Certified correlations of the spin-½ XYZ bond-alternating chain with off-diagonal exchange

Each cell n ∈ ℤ has spins aₙ and bₙ of length ½ (ħ = 1), and

H = Σₙ [−aˣₙbˣₙ − 0.25 aʸₙbʸₙ − 0.4 aᶻₙbᶻₙ + 2 bˣₙaˣₙ₊₁ + 0.5 bʸₙaʸₙ₊₁ + 0.8 bᶻₙaᶻₙ₊₁ + aᶻₙbˣₙ + aˣₙbᶻₙ].

Bound the mean of O = aˣₙbˣₙ, averaged over n, in every ground state, and then other correlations.

Bounds are rounded outwards (lower ones down, upper ones up). Widths come from the printed bounds.

The spectrum of O runs from −0.25 to 0.25. A matrix-product state of bond dimension χ = 48 has energy at most U = −0.9649 per cell. A ground state of H is a trial state for H + tΣₙO, so if that operator's energy is at least L(t), then t⟨O⟩ ≥ L(t) − U.

For t = 1, that operator is the sum of the translates of

K = −0.25 aʸ₁bʸ₁ − 0.4 aᶻ₁bᶻ₁ + 2 bˣ₁aˣ₂ + 0.5 bʸ₁aʸ₂ + 0.8 bᶻ₁aᶻ₂ + aᶻ₁bˣ₁ + aˣ₁bᶻ₁.

The lowest of the 8 levels of K is −0.9866. So ⟨O⟩ ≥ (−0.987 + 0.9649)/1 ≥ −0.023.

For t = −2, take

K = −3 aˣ₁bˣ₁ − 0.25 aʸ₁bʸ₁ − 0.4 aᶻ₁bᶻ₁ + 2 bˣ₁aˣ₂ + 0.5 bʸ₁aʸ₂ + 0.8 bᶻ₁aᶻ₂ + aᶻ₁bˣ₁ + aˣ₁bᶻ₁.

The lowest of the 8 levels of K is −1.3862. So ⟨O⟩ ≤ (−1.387 + 0.9649)/(−2) ≤ 0.212.

Averaged over translations, any state's density matrix on the consecutive sites a₁, b₁, a₂, b₂, a₃, b₃, a₄ (written a₁…a₄) has equal marginals on its first and last five spins. Minimizing the energy over all such matrices, at round values of t picked with hindsight from the optimization below, gives:

t | L(t) | ⟨O⟩
−1 | −1.141 | ≤ 0.177
−0.5 | −1.050 | ≤ 0.171
−0.2 | −1.0036 | ≤ 0.194
0.2 | −0.9547 | ≥ 0.051
0.5 | −0.931 | ≥ 0.067
1 | −0.915 | ≥ 0.049

With t optimized for each side, and shown rounded, the interval closes as follows. Each row rests on separate certificates, which are not printed. Widths are fractions of the operator's spectral range.

best cluster tried of each length, by L(0) | L(0) | best t (lower, upper) | ⟨O⟩ | width | time
a₁b₁a₂ | −1.039 | 1.06, −1.97 | −0.022 to 0.211 | 47% | 0.03 s
a₁…b₂ | −1.030 | 0.98, −1.8 | −0.012 to 0.209 | 44% | 0.04 s
a₁…a₃ | −0.989 | 0.61, −0.85 | 0.047 to 0.184 | 27% | 0.06 s
a₁…b₃ | −0.989 | 0.61, −0.85 | 0.048 to 0.184 | 27% | 0.1 s
a₁…a₄ | −0.977 | 0.446, −0.551 | 0.070 to 0.170 | 20% | 0.6 s

Without any U, a₁…a₄ allows −0.25 to 0.25; with U = −0.861 (χ = 1), −0.047 to 0.239; with U = −0.9587 (χ = 2), 0.057 to 0.180.

The same method bounds other means. The last two columns, from the density matrix that gives L(0) and from the trial state, are uncertified.

operator | spectral range | proved on a₁…a₄ | width | at L(0) | trial state
aˣₙbˣₙ | 0.5 | 0.070 to 0.170 | 20% | 0.123 | 0.131
aʸₙbʸₙ | 0.5 | −0.007 to 0.077 | 17% | 0.033 | 0.032
aᶻₙbᶻₙ | 0.5 | −0.022 to 0.057 | 16% | 0.018 | 0.019
bˣₙaˣₙ₊₁ | 0.5 | −0.239 to −0.197 | 8.4% | −0.221 | −0.220
bʸₙaʸₙ₊₁ | 0.5 | −0.194 to −0.096 | 20% | −0.148 | −0.131
bᶻₙaᶻₙ₊₁ | 0.5 | −0.210 to −0.125 | 17% | −0.171 | −0.156
aᶻₙbˣₙ + aˣₙbᶻₙ | 1 | −0.253 to −0.118 | 14% | −0.185 | −0.189
aˣₙaˣₙ₊₁ | 0.5 | −0.175 to −0.070 | 21% | −0.125 | −0.134
aᶻₙaᶻₙ₊₁ | 0.5 | −0.072 to 0.007 | 16% | −0.032 | −0.033

The signs of ⟨aʸₙbʸₙ⟩, ⟨aᶻₙbᶻₙ⟩ and ⟨aᶻₙaᶻₙ₊₁⟩ stay open.